H₆⁵⁺ as a trigonal prism: a two-sided bound from Temple's inequality, with the next level bounded by Sturmians

An electron moves around these fixed nuclei, with positions (x, y, z) in bohr:
  1: charge 1 at (1.39, 0, 1.2)
  2: charge 1 at (−0.69, 1.2, 1.2)
  3: charge 1 at (−0.69, −1.2, 1.2)
  4: charge 1 at (1.39, 0, −1.2)
  5: charge 1 at (−0.69, 1.2, −1.2)
  6: charge 1 at (−0.69, −1.2, −1.2)
E is the ground-state energy. In atomic units, without the constant repulsion between the nuclei, H = −∇²/2 + V, where V is the sum over the nuclei of −(charge)/(distance from the nucleus). Write Δ for ∇².
A variational calculation with many Gaussians gives E ≈ −2.7543 (computed). It guides the search, but the proof does not rely on it. The task is to bound E from both sides, without a basis set. Proved bounds are rounded outwards at each step, and the window comes from the printed bounds.

Let E₁ be the next level among states that are even in y and z, as the lowest one is. On these states (H − E)(H − E₁) ≥ 0, as no level lies between. For a trial state with mean ⟨H⟩ < E₁ and variance σ² = ⟨H²⟩ − ⟨H⟩², that gives
  ⟨H⟩ − σ²/(E₁ − ⟨H⟩) ≤ E ≤ ⟨H⟩ (Temple's inequality).
E₁ may be replaced by a proved lower bound that is still above ⟨H⟩, but not by a variational estimate, which is too high. So first bound E₁ from below.

Let T = (k² − ∇²)/2. By the Birman–Schwinger principle, H has as many levels below −k²/2 as −kT⁻¹V has eigenvalues above k. For one nucleus of charge Z, that operator's eigenvalues are Z/n, and its eigenfunctions are the Sturmians of shell n, which are hydrogen-like orbitals that all have the exponent k. Keep the shells n ≤ N on each nucleus, and raise its other eigenvalues to Z/(N + 1). In the inner product ⟨f|T|g⟩, that gives
  −kT⁻¹V ≤ C + F,
where the number C is the sum of Z/(N + 1) over the nuclei, and F is the sum of Z(1/n − 1/(N + 1)) times the projection on each shell that is kept. F has finite rank, so its eigenvalues are those of a small matrix of the Sturmians' overlaps. These are polynomials times exponentials, such as (1 + kR) exp(−kR) for two 1s Sturmians a distance R apart. If C plus F's second largest eigenvalue on these states is at most k, then E₁ ≥ −k²/2. Here are the smallest such k, rounded up, as shells are added:
  N | size of the matrix | C | k | F's two largest eigenvalues | −k²/2, rounded down
  1 | 2 | 3.000 | 3.5 | 0.503, 0.500 | −6.125
  2 | 9 | 2.000 | 2.67 | 0.702, 0.668 | −3.565
  3 | 24 | 1.500 | 2.29 | 0.983, 0.788 | −2.623
At k = 2.29, the condition was verified in interval arithmetic, which proves E₁ ≥ −2.623.

Terms that are alike share a coefficient, and are written as sums:
  Σ is over all the nuclei
  Σ_K is over the pairs (1, 2), (1, 3), (2, 3), (4, 5), (4, 6) and (5, 6), 2.4 apart
  Σ_L is over the pairs (1, 4), (2, 5) and (3, 6), 2.4 apart
  Σ_M is over the pairs (1, 5), (1, 6), (2, 4), (2, 6), (3, 4) and (3, 5), 3.4 apart
  Σ_T is over the triples (1, 2, 3) and (4, 5, 6)
  Σ_U is over the triples (1, 2, 4), (1, 3, 4), (2, 1, 5), (2, 3, 5), (3, 1, 6), (3, 2, 6), (4, 5, 1), (4, 6, 1), (5, 4, 2), (5, 6, 2), (6, 4, 3) and (6, 5, 3)
Inside a sum, a, b and d are the electron's distances from the first, second and third nucleus. So |∇a| = 1 and Δa = 2/a, and c = ∇a·∇b is the cosine of the angle between the directions to the two nuclei. Also r² = x² + y² + z².

Now take ψ = P, with P a combination of Slater-like functions, so that Hψ = VP − ΔP/2. The variance is the mean square of Hψ/ψ − ⟨H⟩, the deviation of the local energy. The tables of regions show where that is large, but do not steer the search. Each round scans a fixed list of functions, with exponents and constants sized from the variational calculation, skipping any that are nearly combinations of those in use. Of the candidates that do not raise ⟨H⟩ too far, it keeps the one that gives the least σ². The others shown are sampled afterwards, favouring a low σ² or ⟨H⟩ but leaving out near-ties with the one kept. These rounds are only computed, and the last state is then treated rigorously.

Using the computed E, draw an exponent at random near 0.9√(−2E), and round it. Start with equal orbitals on all the nuclei, P = Σ(exp(−2.2a)).
Then ⟨H⟩ ≈ −2.08 and σ² ≈ 5.9. As ⟨H⟩ is above −2.623, this gives no lower bound yet.

Round 1. The variance comes from these regions:
  region | probability | share of σ² | mean deviation there
  within 1 of a nucleus | 75% | 90% | 0.5
  in between | 24% | 10% | −1.5
  over 2 from every nucleus | 1% | under 0.5% | −1.2
Some of the candidates have these Laplacians:
  f = Σ_M((a − b) exp(−2.2a) + (b − a) exp(−2.2b)), Δf = Σ_M((2/a − 2/b − 8.8 + 4.4b/a + 4.84a − 4.84b + 4.4c) exp(−2.2a) + (−2/a + 2/b − 8.8 + 4.4a/b − 4.84a + 4.84b + 4.4c) exp(−2.2b)).
  f = Σ_L((a² − b²) exp(−6a) + (b² − a²) exp(−6b)), Δf = Σ_L((−36a + 12b²/a + 36a² − 36b² + 24bc) exp(−6a) + (12a²/b − 36b − 36a² + 24ac + 36b²) exp(−6b)).
  f = Σ_M((a + b) exp(−1.1a − 1.1b)), Δf = Σ_M((2/a − 2.2(a + b)/a + 2/b − 2.2(a + b)/b − 4.4(1 + c) + 2.42(1 + c)(a + b)) exp(−1.1a − 1.1b)).
  f = Σ_K((a − b) exp(−2.2a) + (b − a) exp(−2.2b)), Δf = Σ_K((2/a − 2/b − 8.8 + 4.4b/a + 4.84a − 4.84b + 4.4c) exp(−2.2a) + (−2/a + 2/b − 8.8 + 4.4a/b − 4.84a + 4.84b + 4.4c) exp(−2.2b)).
With the coefficients that minimize σ² for each of the 80 candidates, the results include:
  function | its coefficient | ⟨H⟩ | σ²
  Σ_M((a − b) exp(−2.2a) + (b − a) exp(−2.2b)) | 0.12 | −2.6704 | 0.428
  Σ_L((a² − b²) exp(−6a) + (b² − a²) exp(−6b)) | 0.054 | −2.2388 | 1.90
  Σ_M((a + b) exp(−1.1a − 1.1b)) | 8.9 | −2.7427 | 0.0211
  Σ_K((a − b) exp(−2.2a) + (b − a) exp(−2.2b)) | 0.16 | −2.6069 | 0.527
  Σ_U((a + b + d) exp(−0.74a − 0.74b − 0.74d)) | 2.6 | −2.7471 | 0.0143
Keep Σ_U((a + b + d) exp(−0.74a − 0.74b − 0.74d)). Rounded, P = Σ(exp(−2.2a)) + 2.6 Σ_U((a + b + d) exp(−0.74a − 0.74b − 0.74d)).
Then ⟨H⟩ ≈ −2.747 and σ² ≈ 0.014. Temple's correction is about 0.014/0.12 ≈ 0.12.

Round 2. The variance comes from these regions:
  region | probability | share of σ² | mean deviation there
  within 1 of a nucleus | 39% | 51% | −0.08
  in between | 59% | 45% | 0.05
  over 2 from every nucleus | 2% | 4% | 0.16
Some of the candidates have these Laplacians:
  f = Σ(exp(−2.2a)/(5 + a)), Δf = Σ((−4.4/(a(5 + a)) + 4.84/(5 + a) − 2/(a(5 + a)²) + 4.4/(5 + a)² + 2/(5 + a)³) exp(−2.2a)).
  f = Σ_M(b exp(−2.2a) + a exp(−2.2b)), Δf = Σ_M((2/b − 4.4b/a + 4.84b − 4.4c) exp(−2.2a) + (2/a − 4.4a/b + 4.84a − 4.4c) exp(−2.2b)).
  f = Σ_K((a + b)² exp(−1.1a − 1.1b)), Δf = Σ_K((4(a + b)/a − 2.2(a + b)²/a + 4(a + b)/b − 2.2(a + b)²/b + 4(1 + c) − 8.8(1 + c)(a + b) + 2.42(1 + c)(a + b)²) exp(−1.1a − 1.1b)).
  f = Σ_K(exp(−0.44a − 1.76b) + exp(−1.76a − 0.44b)), Δf = Σ_K((−0.88/a − 3.52/b + 0.1936(17 + 8c)) exp(−0.44a − 1.76b) + (−3.52/a − 0.88/b + 0.1936(17 + 8c)) exp(−1.76a − 0.44b)).
  f = Σ_K(ab exp(−2a − 2b)), Δf = Σ_K((2a/b + 2b/a − 8a − 8b + 2c + 8ab − 4ac − 4bc + 8abc) exp(−2a − 2b)).
With the coefficients that minimize σ² for each of the 79 candidates, the results include:
  function | its coefficient | ⟨H⟩ | σ²
  Σ(exp(−2.2a)/(5 + a)) | −3.6 | −2.7493 | 0.00800
  Σ_T(exp(−0.74a − 0.74b − 0.74d)) | 11 | −2.7521 | 0.00703
  Σ_M(b exp(−2.2a) + a exp(−2.2b)) | no gain (meaning under about 1%)
  Σ_K((a + b)² exp(−1.1a − 1.1b)) | 0.079 | −2.7477 | 0.0139
  Σ_K(exp(−0.44a − 1.76b) + exp(−1.76a − 0.44b)) | −38 | −2.7527 | 0.00453
  Σ_T(abd exp(−0.74a − 0.74b − 0.74d)) | −0.66 | −2.7465 | 0.0134
  Σ_K(ab exp(−2a − 2b)) | 12 | −2.7528 | 0.00534
Keep Σ_K(exp(−0.44a − 1.76b) + exp(−1.76a − 0.44b)). Rounded, P = Σ(exp(−2.2a)) − 43 Σ_U((a + b + d) exp(−0.74a − 0.74b − 0.74d)) − 38 Σ_K(exp(−0.44a − 1.76b) + exp(−1.76a − 0.44b)).
Then ⟨H⟩ ≈ −2.753 and σ² ≈ 0.0045. Temple's correction is about 0.0045/0.13 ≈ 0.035.

Round 3. The variance comes from these regions:
  region | probability | share of σ² | mean deviation there
  within 1 of a nucleus | 41% | 48% | −0.02
  in between | 57% | 46% | 0.01
  over 2 from every nucleus | 2% | 6% | 0.11
Some of the candidates have these Laplacians:
  f = Σ_K(b² exp(−2.2a) + a² exp(−2.2b)), Δf = Σ_K((6 − 4.4b²/a + 4.84b² − 8.8bc) exp(−2.2a) + (6 − 4.4a²/b + 4.84a² − 8.8ac) exp(−2.2b)).
  f = Σ(a exp(−6a)), Δf = Σ((2/a − 24 + 36a) exp(−6a)).
  f = Σ_K(exp(−2a − 2b)), Δf = Σ_K((−4/a − 4/b + 8 + 8c) exp(−2a − 2b)).
  f = z² exp(−2.2√(2 + r²))/(2 + r²), Δf = (2/(2 + r²) − 15.4z²/((2 + r²)√(2 + r²)) − 14z²/(2 + r²)² + 4.84r²z²/(2 + r²)² + 11r²z²/((2 + r²)²√(2 + r²)) + 8r²z²/(2 + r²)³) exp(−2.2√(2 + r²)).
With the coefficients that minimize σ² for each of the 78 candidates, the results include:
  function | its coefficient | ⟨H⟩ | σ²
  Σ_K(b² exp(−2.2a) + a² exp(−2.2b)) | −0.046 | −2.75276 | 0.00299
  Σ(a exp(−6a)) | 7.4 | −2.75269 | 0.00427
  Σ_K(exp(−2a − 2b)) | 33 | −2.75294 | 0.00333
  Σ_K(exp(−2.2b)/(1 + a) + exp(−2.2a)/(1 + b)) | −2.6 | −2.75292 | 0.00257
  z² exp(−2.2√(2 + r²))/(2 + r²) | 310 | −2.75279 | 0.00429
  Σ_K(ab exp(−2a − 2b)) | 19 | −2.75321 | 0.00287
Keep Σ_K(exp(−2.2b)/(1 + a) + exp(−2.2a)/(1 + b)). Rounded, P = Σ(exp(−2.2a)) + 1.9 Σ_U((a + b + d) exp(−0.74a − 0.74b − 0.74d)) + 2.7 Σ_K(exp(−0.44a − 1.76b) + exp(−1.76a − 0.44b)) − 2.6 Σ_K(exp(−2.2b)/(1 + a) + exp(−2.2a)/(1 + b)).
Then ⟨H⟩ ≈ −2.753 and σ² ≈ 0.0026. Temple's correction is about 0.0026/0.13 ≈ 0.020.

Round 4. The variance comes from these regions:
  region | probability | share of σ² | mean deviation there
  within 1 of a nucleus | 42% | 17% | −0.006
  in between | 56% | 75% | within ±0.005
  over 2 from every nucleus | 2% | 8% | 0.10
Some of the candidates have these Laplacians:
  f = Σ(exp(−4a)), Δf = Σ((16 − 8/a) exp(−4a)).
  f = Σ_M(exp(−1.1a − 1.1b)/(a + b)), Δf = Σ_M((−2.2/(a(a + b)) − 2.2/(b(a + b)) + 2.42(1 + c)/(a + b) − 2/(a(a + b)²) − 2/(b(a + b)²) + 4.4(1 + c)/(a + b)² + 4(1 + c)/(a + b)³) exp(−1.1a − 1.1b)).
  f = r² exp(−2.2√(5 + r²)), Δf = (6 + 4.84r⁴/(5 + r²) + 2.2r⁴/((5 + r²)√(5 + r²)) − 15.4r²/√(5 + r²)) exp(−2.2√(5 + r²)).
  f = Σ_M(exp(−1.1a − 1.1b)), Δf = Σ_M((−2.2/a − 2.2/b + 2.42(1 + c)) exp(−1.1a − 1.1b)).
With the coefficients that minimize σ² for each of the 76 candidates, the results include:
  function | its coefficient | ⟨H⟩ | σ²
  Σ(exp(−4a)) | no gain
  Σ_M(exp(−1.1a − 1.1b)/(a + b)) | 9.1 | −2.75373 | 0.00143
  r² exp(−2.2√(5 + r²)) | −12 | −2.75398 | 9.16×10⁻⁴
  Σ_M(exp(−1.1a − 1.1b)) | 4.2 | −2.75372 | 0.00144
Keep r² exp(−2.2√(5 + r²)). Rounded, P = Σ(exp(−2.2a)) + 1.65 Σ_U((a + b + d) exp(−0.74a − 0.74b − 0.74d)) + 2.5 Σ_K(exp(−0.44a − 1.76b) + exp(−1.76a − 0.44b)) − 2.75 Σ_K(exp(−2.2b)/(1 + a) + exp(−2.2a)/(1 + b)) − 12r² exp(−2.2√(5 + r²)).
Then ⟨H⟩ ≈ −2.7540 and σ² ≈ 9.3×10⁻⁴. Temple's correction is about 9.3×10⁻⁴/0.13 ≈ 0.0072.

Round 5. The variance comes from these regions:
  region | probability | share of σ² | mean deviation there
  within 1 of a nucleus | 42% | 36% | within ±0.0005
  in between | 57% | 58% | within ±0.0005
  over 2 from every nucleus | 1% | 6% | −0.03
Some of the candidates have these Laplacians:
  f = z² exp(−2.2√(5 + r²))/(5 + r²), Δf = (2/(5 + r²) − 15.4z²/((5 + r²)√(5 + r²)) − 14z²/(5 + r²)² + 4.84r²z²/(5 + r²)² + 11r²z²/((5 + r²)²√(5 + r²)) + 8r²z²/(5 + r²)³) exp(−2.2√(5 + r²)).
  f = exp(−4√(2 + r²)), Δf = (16r²/(2 + r²) + 4r²/((2 + r²)√(2 + r²)) − 12/√(2 + r²)) exp(−4√(2 + r²)).
With the coefficients that minimize σ² for each of the 75 candidates, the results include:
  function | its coefficient | ⟨H⟩ | σ²
  z² exp(−2.2√(5 + r²))/(5 + r²) | 89 | −2.75414 | 4.47×10⁻⁴
  exp(−4√(2 + r²)) | no gain
  Σ_T(exp(−0.74a − 0.74b − 0.74d)) | 2.5 | −2.75415 | 4.92×10⁻⁴
  Σ_M(exp(−2.2b)/(5 + a) + exp(−2.2a)/(5 + b)) | 2.8 | −2.75396 | 8.73×10⁻⁴
  Σ_T((a + b + d) exp(−0.74a − 0.74b − 0.74d)) | 0.69 | −2.75415 | 5.76×10⁻⁴
  Σ_L((a² − b²) exp(−6a) + (b² − a²) exp(−6b)) | −0.0037 | −2.75404 | 8.40×10⁻⁴
  Σ_M((a + b) exp(−1.1a − 1.1b)) | −1.3 | −2.75400 | 8.48×10⁻⁴
Keep z² exp(−2.2√(5 + r²))/(5 + r²). Rounded, P = Σ(exp(−2.2a)) + 1.57 Σ_U((a + b + d) exp(−0.74a − 0.74b − 0.74d)) + 2.06 Σ_K(exp(−0.44a − 1.76b) + exp(−1.76a − 0.44b)) − 2.4 Σ_K(exp(−2.2b)/(1 + a) + exp(−2.2a)/(1 + b)) − 13r² exp(−2.2√(5 + r²)) + 90z² exp(−2.2√(5 + r²))/(5 + r²).
Then ⟨H⟩ ≈ −2.7541 and σ² ≈ 4.5×10⁻⁴. Temple's correction is about 4.5×10⁻⁴/0.13 ≈ 0.0035.

Round 6. The variance comes from these regions:
  region | probability | share of σ² | mean deviation there
  within 1 of a nucleus | 42% | 38% | −0.002
  in between | 57% | 49% | 0.002
  over 2 from every nucleus | 1% | 13% | −0.04
Some of the candidates have these Laplacians:
  f = Σ(a³ exp(−2.2a)), Δf = Σ((12a − 17.6a² + 4.84a³) exp(−2.2a)).
  f = Σ_L(exp(−3a − 3b)), Δf = Σ_L((−6/a − 6/b + 18 + 18c) exp(−3a − 3b)).
  f = Σ_M(exp(−2a − 2b)), Δf = Σ_M((−4/a − 4/b + 8 + 8c) exp(−2a − 2b)).
  f = Σ_L((a − b) exp(−2.2a) + (b − a) exp(−2.2b)), Δf = Σ_L((2/a − 2/b − 8.8 + 4.4b/a + 4.84a − 4.84b + 4.4c) exp(−2.2a) + (−2/a + 2/b − 8.8 + 4.4a/b − 4.84a + 4.84b + 4.4c) exp(−2.2b)).
With the coefficients that minimize σ² for each of the 74 candidates, the results include:
  function | its coefficient | ⟨H⟩ | σ²
  Σ(a³ exp(−2.2a)) | 0.045 | −2.754225 | 3.31×10⁻⁴
  Σ_M(exp(−1.1a − 1.1b)) | 2.1 | −2.754158 | 3.54×10⁻⁴
  Σ_L(exp(−3a − 3b)) | 11 | −2.754150 | 4.06×10⁻⁴
  Σ_M(exp(−2.2b)/(1 + a) + exp(−2.2a)/(1 + b)) | 0.91 | −2.754152 | 3.41×10⁻⁴
  Σ_M(exp(−2a − 2b)) | 20 | −2.754217 | 2.18×10⁻⁴
  Σ_L((a − b) exp(−2.2a) + (b − a) exp(−2.2b)) | 0.038 | −2.754136 | 3.77×10⁻⁴
Keep Σ_M(exp(−2a − 2b)). Rounded, P = Σ(exp(−2.2a)) + 1.28 Σ_U((a + b + d) exp(−0.74a − 0.74b − 0.74d)) + 1.87 Σ_K(exp(−0.44a − 1.76b) + exp(−1.76a − 0.44b)) − 2.44 Σ_K(exp(−2.2b)/(1 + a) + exp(−2.2a)/(1 + b)) − 9r² exp(−2.2√(5 + r²)) + 90z² exp(−2.2√(5 + r²))/(5 + r²) + 20 Σ_M(exp(−2a − 2b)).
Then ⟨H⟩ ≈ −2.7542 and σ² ≈ 2.2×10⁻⁴. Temple's correction is about 2.2×10⁻⁴/0.13 ≈ 0.0017.

Round 7. The variance comes from these regions:
  region | probability | share of σ² | mean deviation there
  within 1 of a nucleus | 42% | 32% | within ±0.0005
  in between | 57% | 56% | 0.001
  over 2 from every nucleus | 1% | 12% | −0.028
Some of the candidates have these Laplacians:
  f = Σ_K((a² − b²) exp(−4a) + (b² − a²) exp(−4b)), Δf = Σ_K((−24a + 8b²/a + 16a² − 16b² + 16bc) exp(−4a) + (8a²/b − 24b − 16a² + 16ac + 16b²) exp(−4b)).
  f = Σ_L(exp(−1.1a − 2.2b) + exp(−2.2a − 1.1b)), Δf = Σ_L((−2.2/a − 4.4/b + 1.21(5 + 4c)) exp(−1.1a − 2.2b) + (−4.4/a − 2.2/b + 1.21(5 + 4c)) exp(−2.2a − 1.1b)).
  f = Σ(a exp(−2.2a)), Δf = Σ((2/a − 8.8 + 4.84a) exp(−2.2a)).
With the coefficients that minimize σ² for each of the 71 candidates, the results include:
  function | its coefficient | ⟨H⟩ | σ²
  Σ_K((a² − b²) exp(−4a) + (b² − a²) exp(−4b)) | 0.0016 | −2.754219 | 2.09×10⁻⁴
  Σ(a³ exp(−2.2a)) | 0.028 | −2.754246 | 1.67×10⁻⁴
  Σ_L(exp(−1.1a − 2.2b) + exp(−2.2a − 1.1b)) | 0.090 | −2.754216 | 2.14×10⁻⁴
  Σ_K(b² exp(−2.2a) + a² exp(−2.2b)) | 0.026 | −2.754237 | 1.64×10⁻⁴
  Σ(a exp(−2.2a)) | 0.20 | −2.754235 | 1.60×10⁻⁴
Keep Σ(a exp(−2.2a)). Rounded, P = Σ(exp(−2.2a)) + 1.63 Σ_U((a + b + d) exp(−0.74a − 0.74b − 0.74d)) + 1.6 Σ_K(exp(−0.44a − 1.76b) + exp(−1.76a − 0.44b)) − 1.8 Σ_K(exp(−2.2b)/(1 + a) + exp(−2.2a)/(1 + b)) − 12r² exp(−2.2√(5 + r²)) + 150z² exp(−2.2√(5 + r²))/(5 + r²) + 24 Σ_M(exp(−2a − 2b)) + 0.2 Σ(a exp(−2.2a)).
Then ⟨H⟩ ≈ −2.7542 and σ² ≈ 1.6×10⁻⁴. Temple's correction is about 1.6×10⁻⁴/0.13 ≈ 0.0012.
One more round still finds a gain, but only seven rounds were planned, so stop here.

For the last state kept, integration with interval arithmetic on boxes, with separate bounds at the nuclei and far away, gives −2.75434 ≤ ⟨H⟩ ≤ −2.75413 and σ² ≤ 1.64×10⁻⁴. Temple's correction is at most 1.64×10⁻⁴/0.131 ≤ 0.00126, which proves −2.75560 ≤ E ≤ −2.75413, a window of 0.0015.